Two qubits with ZZ coupling, and one mode with transverse coupling

With Pauli matrices X, Y, Z and an untruncated oscillator a, in units of a's quantum,
H = 1.5(Z₁ + Z₂) + 0.5Z₁Z₂ + a†a + (0.6X₁ + 0.3X₂)(a + a†).
Bound the ground energy E from below, by sums of squares and by constraints on the ground state's moments.

Bounds are rounded outwards (lower ones down, upper ones up). Gaps and percentages come from the printed numbers.

H is real and commutes with Z₁Z₂(−1)^(a†a). A Ritz state with up to 8 quanta gives E ≤ −2.67649489, which is S ≈ 0.176 below the uncoupled level at −2.500. Dropping the square A†A with A = 0.6X₁ + 0.3X₂ + a leaves −0.45 + 1.5(Z₁ + Z₂) − 0.36X₁X₂ + 0.5Z₁Z₂, so E ≥ −2.9716, a gap of 1.7 S.

Any other squares A†A may be dropped too, if what remains acts on the qubits alone. Letting A combine a, a† and qubit operators of the same symmetry gives −2.6884, closing 96% of that gap. Further terms in A, the best pair first, with the runners-up in brackets:
X₁X₂a and X₁X₂a†: −2.67677, 99.9% closed (in their place, the pair with Z₁a would reach about −2.67766 and that with Z₁Z₂a −2.67782).

Pruned and rounded, such a certificate is H = R + Σ Qᵢⱼvᵢ†vⱼ, with Q positive semidefinite and given by its lower triangle:
v = (X₁, iY₁, X₂, iY₂, a, a†),
Q = [0.555; −0.432, 0.377; 0.151, −0.106, 0.301; −0.115, 0.098, −0.275, 0.264; 0.42, −0.179, 0.208, −0.099, 0.89; 0.18, −0.179, 0.092, −0.099, 0, 0.11].
Expanding reproduces H's terms with oscillators, here up to adjoints:
X₁a: 0.42 + 0.18 = 0.6
X₂a: 0.208 + 0.092 = 0.3
a†a: 0.89 + 0.11 = 1
iY₁a: 0.179 − 0.179 = 0
iY₂a: 0.099 − 0.099 = 0
What remains is R = −1.607 + 0.636Z₁ + 0.95Z₂ − 0.302X₁X₂ − 0.196Y₁Y₂ + 0.5Z₁Z₂, whose lowest eigenvalue gives E ≥ −2.697. This short version closes 93% of the first gap.

Allowing every A that is linear in the oscillator is the same as minimizing ⟨H⟩ over moments of degree 2 with all ⟨A†A⟩ ≥ 0, and gives −2.6764968. An eigenstate also has ⟨[H, O]⟩ = 0.
A ground state has ⟨O†[H, O]⟩ ≥ 0 as well, since O cannot lower its energy. One case limits the fourth moment:
O = a²: ⟨1.2X₁a†²a + 0.6X₂a†²a + 2a†²a²⟩ ≤ 0.

In the table O runs over the products whose commutator fits the degree, and ⟨Oᵢ†[H, Oⱼ]⟩ is a positive matrix.
constraints | moments | lower bound | gap/S | time
degree 2: squares | 27 | −2.6764968 | 1.1e-5 | 10 ms
and [H, O] | 27 | −2.67649571 | 4.7e-6 | 20 ms
and O†[H, O] | 27 | −2.67649571 | 4.7e-6 | 40 ms
degree 4: squares alone | 65 | −2.6764968 | 1.1e-5 | 20 ms
and O†[H, O] for O = a² | 65 | −2.6764965 | 9.1e-6 | 30 ms
and [H, O] | 65 | −2.67649545 | 3.2e-6 | 40 ms
and O†[H, O] | 65 | −2.67649492* | 1.7e-7 | 90 ms
*Proved, but the solver was too inaccurate to tell whether these constraints give more.
Squares of degree 4 alone gain nothing, as their quartic terms cannot cancel. The solver's residuals are bounded with the ground state's ‖aᵏψ‖ ≤ 0.9ᵏ, which follows from taking those powers for O. Maximizing ⟨H⟩ under the last row's constraints gives E ≤ −2.6764949 with no trial state, which beats the Ritz bound that the gaps are taken from.

With ⟨H⟩ held below the Ritz bound, the sixth row encloses these moments of the equal mixture of ground states:
moment | first row's optimum (uncertified) | proved
⟨Z₁⟩ | −0.897 | [−0.8969, −0.8967]
⟨Z₂⟩ | −0.968 | [−0.9677, −0.9676]
⟨Z₁Z₂⟩ | 0.870 | [0.8698, 0.8699]
⟨X₁a⟩ | −0.271 | [−0.2706, −0.2705]
⟨X₂a⟩ | −0.158 | [−0.1585, −0.1584]
⟨a²⟩ | 0.210 | [0.2098, 0.2099]
⟨a†a⟩ | 0.105 | [0.1049, 0.1050]